Onsager's bound for 100 ions in an anisotropic harmonic trap

100 classical point ions move in three dimensions, each of charge q = 1. A pair at distance r has the energy qq′/r, and the trap gives each particle (2x² + 3y² + 4z²)/2. Enclose the lowest energy E₀.

Bounds are rounded outwards (lower ones down, upper ones up), and the balanced spring constants down. Gaps come from the printed bounds.

Onsager's idea is to smear each charge over a ball of radius a. By Newton's theorem that can only lower the repulsions, and it adds the self-energy 3q²/(5a). The result is a charged fluid, whose energy is convex in its density, so it can't lie below the fluid's equilibrium.

The fluid. A uniform ellipsoid with charge Q = 100 cancels the trap if its semi-axes have the product 3Q/9 = 100/3 and its depolarizing factors are 2/9, 1/3 and 4/9. The semi-axes X, Y, Z = 4.33926, 3.14369, 2.44358 balance spring constants of 1.99998, 2.99997, 3.99997, just below the true ones, which keeps the bound valid. Its energy is 0.9Q² R_F(X², Y², Z²) = 9000 × 0.30396795 ≈ 2735.7116, with Carlson's elliptic integral.

Smearing also raises a particle's trap energy by (9/10)qa². The two costs are least at a³ = (1/3)q, when the ball has the fluid's density, and then total 0.9q²/a. So a = 0.6934, and with the unrounded a each particle costs 1.298025. Subtracting 129.8025 gives E₀ ≥ 2605.90.

The best of 300 numerical descents gives 2605.90 ≤ E₀ ≤ 2607.81. Smearing adds 9.615 to each of its second moments Σqx², which the table compares with the fluid's.
axis | fluid's edge | farthest particle | fluid's moment | crystal's | smeared crystal's
x | 4.34 | 3.84 | 376.6 | 367.2 | 376.8
y | 3.14 | 2.60 | 197.7 | 188.0 | 197.6
z | 2.44 | 1.96 | 119.4 | 110.0 | 119.6

Overlapping balls account for 16.5% of the gap (uncertified, from unrounded values): 388 pairs within 1.39, the closest at 1.10. The rest is the smeared crystal's energy above the fluid's. Relative to the correlation energy, 127.9, by which the crystal undercuts the 2735.7116 of the fluid, the gap is 1.5%. Other shapes, each at its best size, do no better:
smearing | lower bound | gap
hollow spheres | 2599.42 | 6.6%
Gaussian clouds | 2601.50 | 4.9%

By the virial theorem the trap holds a third of E₀, so in any ground state its energy is between 868.63 and 869.27.